Three proposed lower bounds for masses 3, 1 and ∞ and charges −1, −3/4 and 3

In the 3D continuum (ħ = 1), three particles with masses 3, 1 and ∞ and charges −1, −3/4 and 3 have
H = p₁²/6 + p₂²/2 + 3/(4r₁₂) − 3/r₁₃ − 9/(4r₂₃).
E is the bottom of the spectrum, with particle 3 fixed.
Test these claims.
(a) Particle 1 has at least −27/2, and screens particle 2's attraction from 9/4 to 3/2, so E ≥ −27/2 − 1·(3/2)²/2.
(b) In exp(−9r₁₃ − 9r₂₃/4), H has a mean of −14.4652 and a variance of 2.038. Free particles have energy 0, so by Temple's inequality E ≥ −14.4652 − 2.038/14.4652.
(c) 1/r₁₂ ≥ 1/(r₁₃ + r₂₃) ≥ (1/r₁₃ + 1/r₂₃)/4 lowers both attractions by 3/16, so E ≥ −3·(45/16)²/2 − (33/16)²/2.

Final and intermediate bounds are rounded outwards (lower ones down, upper ones up), with their coefficients rounded in the safe direction and a claim's variance up. The gap comes from the printed bounds.

1. A trial state. Any state's mean energy bounds E from above. Put r₁₂ = x + y, r₁₃ = x + z, r₂₃ = y + z, with volume r₁₂r₁₃r₂₃ dx dy dz. For the weight exp(−αx − βy − γz), let Π = αβγ. In units of 1/Π³, the overlap (the integral of 1) is 2(α + β + γ)(αβ + αγ + βγ) − 4Π, and the integral of 1/r₁₂ is 2α²β² + (α + β + γ)Π. By parts, ψ = e^(−F) has ⟨p²⟩ = ⟨∇²F⟩/2. Take ψ = exp(−11r₁₃/2 − r₂₃).
ψ² has (α, β, γ) = (11, 2, 13), Π = 286 and overlap 2·26·191 − 4·286 = 8788. 1/r₁₂ gives 2·22² + 7436 = 8404, 1/r₁₃ gives 2·143² + 7436 = 48334 and 1/r₂₃ gives 2·26² + 7436 = 8788.
Then p₁² gives (11/2)·48334 = 265837 and p₂² gives 8788. The kinetic energy is (1/6)·265837 + (1/2)·8788 = 292201/6 and the net attraction is −(3/4)·8404 + 3·48334 + (9/4)·8788 = 158472.
Multiplying the exponents by λ gives ⟨H⟩ ≤ 5.54167λ² − 18.0327λ. At λ ≈ 1.627, E ≤ −18.0327²/(4·5.54167) ≤ −14.669.

2. A bound that holds. Without 3/(4r₁₂) the ground state is exp(−9r₁₃ − 9r₂₃/4), at −27/2 − 81/32 = −513/32, and the next level is 243/128 higher. The bare ground state has ⟨r₁₂⟩ = 3/18 + 3/(9/2) − (3·9² + 7·9·(9/4) + 3·(9/4)²)/(2·(45/4)³) ≤ 0.6929, so by Cauchy–Schwarz 3/(4r₁₂) is at least (3/4)/0.6929 times its projector. That lifts this one state and leaves the next level where it is.
E ≥ −513/32 + min((3/4)/0.6929, 243/128) ≥ −14.949.

3. The claims.
(a) comes to −14.625, and is false: the trial state lies at least 0.044 below it. By Newton's theorem 3/(4r₂₃) is the most that a spherical cloud can repel, so this is an upper bound.
(b) comes to −14.607 (rounded down), and is false: the trial state lies at least 0.062 below it. Temple needs the rest of the spectrum to lie above 0, but a continuum already starts at −27/2.
(c) comes to −13.993 (rounded down), and is false: the trial state lies at least 0.676 below it. The second inequality is reversed: at the radii 1/9 and 8/9 its sides are 1 and 2.53.

Result: −14.949 ≤ E ≤ −14.669. The gap is 1.9% of the trial state's total binding, 14.669.